Density-matrix conditions for a seven-site cluster with 14 bonds in the Hubbard model

The seven sites have one orbital each, and the 14 bonds are 1–2–…–7, 1–6, 1–7, 2–5, 3–6, 3–7, 4–6, 4–7 and 5–7. The Hamiltonian is H = −t Σ hᵢⱼ + U Σ nᵢ↑nᵢ↓, where hᵢⱼ = Σσ (c†ᵢσ cⱼσ + h.c.) hops along a bond. Here t = 1 and U = 2, so energies are in units of t.

We bound E₀, the lowest energy of this finite lattice model with nine electrons and any spin, by minimizing ⟨H⟩ under conditions that every two-electron density matrix obeys. The dual solutions are verified in interval arithmetic.

Bounds are rounded outwards (lower ones down, upper ones up). Gaps, gains and their percentages come from the printed numbers.

The one-electron levels are −4.147, −0.732, −0.181, 0, 1, 1.329 and 2.732, so nine free electrons leave an open shell, with one in the orbital at 1. The best determinant found gives E₀ ≤ −3.4604 and a Lanczos vector of spin 1/2 over 735 determinants gives E₀ ≤ −3.7132, a correlation energy of 0.2528.

Averaged over spin rotations and the four permutations of the sites that preserve H, the one- and two-electron density matrices have 287 distinct entries, which fix ⟨H⟩ and are tied by ⟨Σnᵢ⟩ = 9 and ⟨c†c(Σnᵢ − 9)⟩ = 0. Condition D asks for ⟨A†A⟩ ≥ 0 for every combination A of products cc, which gives blocks of 28 singlet and 21 triplet pairs. Alone, it lets all 36 electron pairs take the ground state of two electrons with the one-body terms divided by 8. That energy is at least −0.9134 for a singlet and −0.6100 for a triplet, so E₀ ≥ 36×(−0.9134) = −32.8824. This puts 8.42 electrons in one orbital.

Q does the same for c†c†, and G for c†c less a constant, with 49 charge and 49 spin operators. T1 and T2 ask for ⟨A†A + AA†⟩ ≥ 0 with A made of ccc or of c†cc, in which three-electron terms cancel; T2 has 343 spin-½ and 147 spin-3/2 operators. Symmetry splits the blocks further.

conditions | largest block | seconds | E₀ ≥ | gap/correlation energy
DQ | 17 | 0.07 | −4.100 | 153%
DG | 27 | 0.1 | −3.931 | 86%
DQG | 27 | 0.1 | −3.7820 | 27%
DQG + T1 | 50 | 0.2 | −3.7559 | 17%
DQG + T2 terms within a bond | 44 | 0.2 | −3.7820 | 27%
DQG + T2 terms on any two sites | 71 | 0.2 | −3.7733 | 24%
DQG + T1 + T2 | 155 | 2.3 | −3.7248 | 4.6%
DQG at Sᶻ = ½, without the spin average | 53 | 1.1 | −3.7471 | 13%

The optima found violate the missing conditions by these lowest eigenvalues, for A with a unit vector of coefficients over distinct products of spin orbitals.

optimum | Q (singlet, triplet) | G (charge, spin) | T1 (spin ½, 3/2) | T2 (spin ½, 3/2)
D | −3.3, −3.3 | −2.8, −29 | −3.4, −3.3 | −29, −29
DQ | imposed | −0.067, −0.11 | −0.045, −0.025 | −0.14, −0.13
DG | −0.053, −0.016 | imposed | −0.042, −0.017 | −0.069, −0.036
DQG | imposed | imposed | −0.013, −0.0081 | −0.019, −0.018
DQG + T1 | imposed | imposed | imposed | −0.0097, −0.010

A most violated T2 operator at the DQG optimum has 13%, 65% and 22% of its weight on one, two and three sites. Of the 0.0572 that T1 and T2 gain together, T1 alone brings 46% and T2 within bonds 0%. Taking one block out of DQG lowers its unrounded bound by 0.117 for G's spin block, 0.094 for Q's singlets, 0.019 for D's singlets, 0.015 for G's charge block and 0.012 for Q's triplets, and by under 0.001 for D's triplets. Some of the uncertified optimal moments compare with the symmetry-averaged trial state's as follows.

moment | DQ | DQG | all five | trial state
⟨n₁⟩ | 1.286 | 1.289 | 1.286 | 1.285
⟨n₂⟩ | 1.477 | 1.486 | 1.489 | 1.491
⟨n₃⟩ | 1.433 | 1.447 | 1.445 | 1.446
⟨n₄⟩ | 1.027 | 1.014 | 1.011 | 1.006
⟨n₆⟩ | 1.172 | 1.159 | 1.163 | 1.163
⟨n₁↑n₁↓⟩ | 0.328 | 0.351 | 0.358 | 0.360
⟨n₂↑n₂↓⟩ | 0.491 | 0.521 | 0.530 | 0.534
⟨n₃↑n₃↓⟩ | 0.445 | 0.485 | 0.486 | 0.489
⟨n₄↑n₄↓⟩ | 0.155 | 0.193 | 0.199 | 0.199
⟨n₆↑n₆↓⟩ | 0.209 | 0.217 | 0.229 | 0.232
⟨h₁₂⟩ | 0.598 | 0.628 | 0.625 | 0.619
⟨h₁₆⟩ | 0.922 | 0.898 | 0.905 | 0.911
⟨h₂₃⟩ | 0.958 | 0.951 | 0.956 | 0.960
⟨h₃₄⟩ | 0.853 | 0.856 | 0.863 | 0.869
⟨h₃₆⟩ | 0.261 | 0.272 | 0.271 | 0.267
⟨S₁·S₂⟩ | −0.050 | −0.040 | −0.036 | −0.035
⟨S₁·S₆⟩ | −0.189 | −0.143 | −0.141 | −0.140
⟨S₂·S₃⟩ | −0.142 | −0.103 | −0.102 | −0.101
⟨S₃·S₄⟩ | −0.124 | −0.090 | −0.089 | −0.090
natural occupation 4 | 1.948 | 1.928 | 1.932 | 1.938
natural occupation 5 | 1.024 | 0.992 | 0.998 | 1.000
natural occupation 6 | 0.087 | 0.113 | 0.096 | 0.082

As the electron number N varies, the first three rungs give these lower bounds.

N | best determinant | trial spin | E₀ ≤ | DQ | DG | DQG | last gap/correlation energy
5 | −8.303 | 1/2 | −8.498 | −8.884 | −8.596 | −8.584 | 44%
6 | −7.686 | 1 | −7.902 | −8.422 | −8.104 | −8.043 | 65%
7 | −6.635 | 1/2 | −6.943 | −7.522 | −7.152 | −7.078 | 44%
8 | −5.095 | 0 | −5.422 | −6.001 | −5.724 | −5.559 | 42%
9 | −3.4604 | 1/2 | −3.7132 | −4.100 | −3.931 | −3.7820 | 27%
10 | −1.141 | 1 | −1.248 | −1.442 | −1.568 | −1.291 | 40%
11 | 1.677 | 1/2 | 1.574 | 1.473 | 1.276 | 1.563 | 11%